Two qubits with ZZ coupling, and two modes with transverse and anisotropic coupling

With Pauli matrices X, Y, Z and untruncated oscillators a and b, in units of a's quantum,
H = Z₁ + Z₂ + 0.25Z₁Z₂ + a†a + 2b†b + (0.5X₁ + 0.25X₂)(a + a†) + [(0.5(X₁ + X₂) − 0.25i(Y₁ + Y₂))b† + h.c.].
Bound the ground energy E from below, by sums of squares and by constraints on the ground state's moments.

Bounds are rounded outwards (lower ones down, upper ones up). Gaps and percentages come from the printed numbers, unless stated otherwise.

H is real and commutes with Z₁Z₂(−1)^(a†a + b†b). A Ritz state with up to 10 quanta gives E ≤ −1.99717817, which is S ≈ 0.247 below the uncoupled level at −1.750. Dropping the squares A†A with A = 0.5X₁ + 0.25X₂ + a and 2A†A with A = 0.25(X₁ + X₂) − 0.125i(Y₁ + Y₂) + b leaves −0.625 + 0.875(Z₁ + Z₂) − 0.5X₁X₂ − 0.0625Y₁Y₂ + 0.25Z₁Z₂, so E ≥ −2.1789, a gap of 0.74 S.

Any other squares A†A may be dropped too, if what remains acts on the qubits alone. Letting A combine a, a†, b, b† and qubit operators of the same symmetry gives −2.0131, closing 91% of that gap. Further terms in A, the best pair first, with the runners-up in brackets:
Z₁a and Z₁a†: −2.0024, 97% closed (in their place, the pair with X₁X₂a would reach about −2.0029 and that with Z₁Z₂a −2.0031).
Z₁Z₂b and Z₁Z₂b†: −2.0008, 98% closed (in their place, the pair with Z₁b would reach about −2.0010 and that with X₁X₂b −2.0010).
iY₁X₂a and iY₁X₂a†: −1.9997, 99% closed (in their place, the pair with X₁X₂a would reach about −1.9997 and that with Y₁Y₂b −2.0004).
Y₁Y₂a and Y₁Y₂a†: −1.9985, 99% closed (in their place, the pair with X₁X₂a would reach about −1.9987 and that with iX₁Y₂b −1.9989).

Pruned and rounded, such a certificate is H = R + Σ Qᵢⱼvᵢ†vⱼ, with Q positive semidefinite and given by its lower triangle:
v = (X₁, iY₁, X₂, iY₂, X₁Z₂, a, a†, b, b†),
Q = [0.718; −0.439, 0.288; 0.049, 0.025, 0.472; −0.025, −0.012, −0.357, 0.309; 0.082, −0.062, 0.007, −0.036, 0.041; 0.346, −0.103, 0.215, −0.056, −0.046, 0.936; 0.154, −0.103, 0.035, −0.056, 0.046, 0, 0.064; 0.469, −0.277, 0.483, −0.285, −0.024, −0.027, 0.049, 1.982; 0.031, −0.027, 0.017, −0.035, 0.024, −0.049, 0.027, 0, 0.018].
Expanding reproduces H's terms with oscillators, for example:
X₁a: 0.346 + 0.154 = 0.5
X₂a: 0.215 + 0.035 = 0.25
X₁b: 0.469 + 0.031 = 0.5
iY₁b: 0.277 − 0.027 = 0.25
X₂b: 0.483 + 0.017 = 0.5
iY₂b: 0.285 − 0.035 = 0.25
a†a: 0.936 + 0.064 = 1
b†b: 1.982 + 0.018 = 2
iY₁a: 0.103 − 0.103 = 0
iY₂a: 0.056 − 0.056 = 0
What remains is R = −1.91 + 0.122(Z₁ + Z₂) − 0.026X₁X₂ + 0.024Y₁Y₂ + 0.126Z₁Z₂, whose lowest eigenvalue gives E ≥ −2.038. This short version closes 78% of the first gap.

Allowing every A that is linear in the oscillators is the same as minimizing ⟨H⟩ over moments of degree 2 with all ⟨A†A⟩ ≥ 0, and gives −1.997195. An eigenstate also has ⟨[H, O]⟩ = 0, which that optimum violates. Of the most violated cases, these four gain most, with shares from unrounded bounds:
[H, X₁Z₂b] = −0.5Z₂ + 0.25(X₁X₂ − Z₁Z₂) − 0.5iX₁Y₂ + 0.5iY₁b − 2X₁Z₂b + 2iY₁Z₂b − 0.5i(X₁Y₂ab + X₁Y₂a†b) − 0.5(X₁X₂b² − X₁X₂b†b − Z₁Z₂b² + Z₁Z₂b†b) − i(X₁Y₂b² + X₁Y₂b†b) has the mean −5.2e-4. Imposed alone, it closes under 1% of what is left.
[H, iY₂b] = −0.25 − 0.5Z₂ − 0.5iX₁Y₂ − 0.25Y₁Y₂ + 2X₂b − 2iY₂b + 0.5Z₁X₂b − 0.5(Z₂ab + Z₂a†b) − Z₂b² − Z₂b†b has the mean 5.2e-4. Imposed alone, it closes under 1% of what is left.
[H, Z₁X₂b] = −0.5Z₁ + 0.25(X₁X₂ − Z₁Z₂) − 0.5iY₁X₂ + 0.5iY₂b − 2Z₁X₂b + 2iZ₁Y₂b − i(Y₁X₂ab + Y₁X₂a†b + Y₁X₂b² + Y₁X₂b†b) − 0.5(X₁X₂b² − X₁X₂b†b − Z₁Z₂b² + Z₁Z₂b†b) has the mean 4.1e-4. Imposed alone, it closes under 1% of what is left.
[H, Z₁X₂a] = −0.25Z₁ − 0.5iY₁X₂ + 0.5iY₂a − Z₁X₂a + 2iZ₁Y₂a − i(Y₁X₂a² + Y₁X₂a†a + Y₁X₂ab + Y₁X₂b†a) − 0.5(X₁X₂ab − X₁X₂b†a − Z₁Z₂ab + Z₁Z₂b†a) has the mean 3.4e-4. Imposed alone, it closes under 1% of what is left.
A ground state has ⟨O†[H, O]⟩ ≥ 0 as well, since O cannot lower its energy. The cases that limit the fourth moments are
O = a²: ⟨X₁a†²a + 0.5X₂a†²a + 2a†²a²⟩ ≤ 0.
O = ab: ⟨0.5(X₁a†b†a + X₂a†b†a + X₁a†b†b) − 0.25i(Y₁a†b†a + Y₂a†b†a) + 0.25X₂a†b†b + 3a†b†ab⟩ ≤ 0.
O = b²: ⟨X₁b†²b + X₂b†²b − 0.5i(Y₁b†²b + Y₂b†²b) + 4b†²b²⟩ ≤ 0.

In the table O runs over the products whose commutator fits the degree, and ⟨Oᵢ†[H, Oⱼ]⟩ is a positive matrix. A row keeps the bound from a subset of its constraints if that came out higher.
constraints | moments | lower bound | gap/S | time
degree 2: squares | 65 | −1.997195 | 6.8e-5 | 10 ms
and [H, O] | 65 | −1.9971879 | 3.9e-5 | 10 ms
and O†[H, O] | 65 | −1.9971879 | 3.9e-5 | 30 ms
degree 4: squares alone | 291 | −1.997195 | 6.8e-5 | 0.1 s
and O†[H, O] for O = a², ab, b² | 291 | −1.99717870 | 2.1e-6 | 0.2 s
and [H, O] | 291 | −1.99717844 | 1.1e-6 | 0.2 s
and O†[H, O] | 291 | −1.99717844* | 1.1e-6 | 0.7 s
*Proved, but the solver was too inaccurate to tell whether these constraints give more.
Squares of degree 4 alone gain nothing, as their quartic terms cannot cancel. The solver's residuals are bounded with the ground state's ‖aᵏψ‖ ≤ 0.75ᵏ and ‖bᵏψ‖ ≤ 0.75ᵏ, which follow from taking those powers for O. Maximizing ⟨H⟩ under the last row's constraints gives E ≤ −1.9971780 with no trial state.

With ⟨H⟩ held below the Ritz bound, the sixth row encloses these moments of the equal mixture of ground states:
moment | first row's optimum (uncertified) | proved
⟨Z₁⟩ | −0.819 | [−0.8189, −0.8187]
⟨Z₂⟩ | −0.897 | [−0.8974, −0.8973]
⟨Z₁Z₂⟩ | 0.754 | [0.7540, 0.7542]
⟨X₁a⟩ | −0.348 | [−0.3483, −0.3482]
⟨X₂a⟩ | −0.262 | [−0.2618, −0.2617]
⟨X₁b⟩ | −0.182 | [−0.1821, −0.1820]
⟨iY₁b⟩ | 0.066 | [0.0656, 0.0657]
⟨X₂b⟩ | −0.166 | [−0.1658, −0.1657]
⟨iY₂b⟩ | 0.074 | [0.0735, 0.0736]